Local energies for the spin-1/2 XXZ model on a graph of six sites and nine bonds

The bonds ⟨ij⟩ are 1–2, 1–3, 1–4, 2–4, 2–5, 3–5, 3–6, 4–5, 5–6. H = Σ J [Δ SᵢᶻSⱼᶻ − SᵢˣSⱼˣ − SᵢʸSⱼʸ], in the sector whose total Sᶻ is N below its maximum. Enclose the lowest eigenvalue E₀ for
  (a) N = 3; J = 4; Δ = 0
  (b) N = 3; J = 16 on 3–5, 8 on 1–2, 1–3, 1–4 and 4 elsewhere; Δ = −1/2

Bounds are rounded outwards (lower ones down, upper ones up). Percentages come from the rounded numbers as printed.

(a) No off-diagonal element is positive, so by Perron–Frobenius some ground state is nonnegative and has every symmetry. Up to the site permutation (2 4), and flipping all spins, the amplitudes (with their weights) are ψ₁ on ↓↓↓↑↑↑ (4), ψ₂ on ↓↓↑↓↑↑ (2), ψ₃ on ↓↓↑↑↓↑ (4), ψ₄ on ↓↓↑↑↑↓ (4), ψ₅ on ↓↑↓↑↓↑ (2), ψ₆ on ↓↑↓↑↑↓ (2), ψ₇ on ↓↑↑↑↓↓ (2). The weight w counts the configurations that share an amplitude. H is symmetric for the squared norm Σ wψ², and ⟨H⟩ = Σ wψ(Hψ)/Σ wψ². On the amplitudes, H acts as
  (Hψ)₁ = −2ψ₁ − 2ψ₃ − 2ψ₄ − 2ψ₅ − 2ψ₇
  (Hψ)₂ = −4ψ₃ − 2ψ₇
  (Hψ)₃ = −2ψ₁ − 2ψ₂ − 2ψ₃ − 4ψ₄ − 2ψ₆
  (Hψ)₄ = −2ψ₁ − 4ψ₃ − 2ψ₄ − 2ψ₅ − 2ψ₇
  (Hψ)₅ = −4ψ₁ − 4ψ₄ − 2ψ₆ − 2ψ₇
  (Hψ)₆ = −4ψ₃ − 2ψ₅ − 2ψ₇
  (Hψ)₇ = −4ψ₁ − 2ψ₂ − 4ψ₄ − 2ψ₅ − 2ψ₆
The row sums are −10, −6, −12, −12, −12, −8, −14, so E₀ ≥ −14 (Gershgorin).

For any positive ψ, the lowest level is a weighted average of the entry-by-entry ratios Hψ/ψ, as the overlap of ψ with that nonnegative ground state shows. So the least ratio is a lower bound (Barta), while ⟨H⟩ is an upper bound. ψ = (5, 3, 5, 6, 6, 4, 6) gives Hψ = (−56, −32, −58, −66, −64, −44, −70), with ratios of about −11.2, −10.67, −11.6, −11, −10.67, −11, −11.67. The least gives E₀ ≥ −35/3 ≥ −11.6667, and ⟨H⟩ = (−1120 − 192 − 1160 − 1584 − 768 − 352 − 840)/(100 + 18 + 100 + 144 + 72 + 32 + 72) = −3008/269 ≤ −11.1821.

ψ = (14, 8, 14, 16, 16, 11, 17) gives Hψ = (−154, −90, −158, −182, −176, −122, −190), with ratios of about −11, −11.25, −11.29, −11.375, −11, −11.09, −11.18. The least gives E₀ ≥ −91/8 = −11.375, and ⟨H⟩ = (−8624 − 1440 − 8848 − 11648 − 5632 − 2684 − 6460)/(784 + 128 + 784 + 1024 + 512 + 242 + 578) ≤ −11.1885.

ψ = (59, 35, 61, 70, 68, 47, 73) gives Hψ = (−662, −390, −684, −784, −756, −526, −816), with ratios of about −11.22, −11.14, −11.21, −11.2, −11.12, −11.19, −11.18. The least gives E₀ ≥ −662/59 ≥ −11.2204, and ⟨H⟩ = (−156232 − 27300 − 166896 − 219520 − 102816 − 49444 − 119136)/(13924 + 2450 + 14884 + 19600 + 9248 + 4418 + 10658) ≤ −11.1907.

Hence −11.2204 ≤ E₀ ≤ −11.1907, a gap of 0.27% of the trial energy's depth below the best unsymmetrized configuration (at 0). Numerically (uncertified) E₀ ≈ −11.1909, so the lower bound has over 99% of the slack.

(b) Now
  (Hψ)₁ = −(1/2)ψ₁ − 8ψ₃ − 2ψ₄ − 2ψ₅ − 4ψ₇
  (Hψ)₂ = −(7/2)ψ₂ − 4ψ₃ − 4ψ₇
  (Hψ)₃ = −8ψ₁ − 2ψ₂ + (3/2)ψ₃ − 6ψ₄ − 4ψ₆
  (Hψ)₄ = −2ψ₁ − 6ψ₃ − (3/2)ψ₄ − 4ψ₅ − 2ψ₇
  (Hψ)₅ = −4ψ₁ − 8ψ₄ + (1/2)ψ₅ − 2ψ₆ − 2ψ₇
  (Hψ)₆ = −8ψ₃ − 2ψ₅ + (3/2)ψ₆ − 8ψ₇
  (Hψ)₇ = −8ψ₁ − 4ψ₂ − 4ψ₄ − 2ψ₅ − 8ψ₆ + (11/2)ψ₇
The row sums are −33/2, −23/2, −37/2, −31/2, −31/2, −33/2, −41/2, so E₀ ≥ −41/2.

ψ = (5, 3, 5, 4, 4, 5, 5) gives Hψ = (−157/2, −101/2, −165/2, −72, −70, −161/2, −177/2), with ratios of about −15.7, −16.83, −16.5, −18, −17.5, −16.1, −17.7. The least gives E₀ ≥ −18, and ⟨H⟩ = (−1570 − 303 − 1650 − 1152 − 560 − 805 − 885)/(100 + 18 + 100 + 64 + 32 + 50 + 50) = −6925/414 ≤ −16.7270.

ψ = (18, 11, 18, 16, 16, 18, 19) gives Hψ = (−293, −373/2, −307, −270, −266, −301, −647/2), with ratios of about −16.28, −16.95, −17.06, −16.875, −16.625, −16.72, −17.03. The least gives E₀ ≥ −307/18 ≥ −17.0556, and ⟨H⟩ = (−21096 − 4103 − 22104 − 17280 − 8512 − 10836 − 12293)/(1296 + 242 + 1296 + 1024 + 512 + 648 + 722) ≤ −16.7637.

ψ = (60, 39, 62, 55, 54, 62, 66) gives Hψ = (−1008, −1297/2, −1043, −1845/2, −909, −1039, −1097), with ratios of about −16.8, −16.63, −16.82, −16.77, −16.83, −16.76, −16.62. The least gives E₀ ≥ −101/6 ≥ −16.8334, and ⟨H⟩ = (−241920 − 50583 − 258664 − 202950 − 98172 − 128836 − 144804)/(14400 + 3042 + 15376 + 12100 + 5832 + 7688 + 8712) ≤ −16.7673.

Hence −16.8334 ≤ E₀ ≤ −16.7673, a gap of 0.50% of the trial energy's depth below the best unsymmetrized configuration (at −7/2). Numerically E₀ ≈ −16.7677, so the lower bound has over 99% of the slack.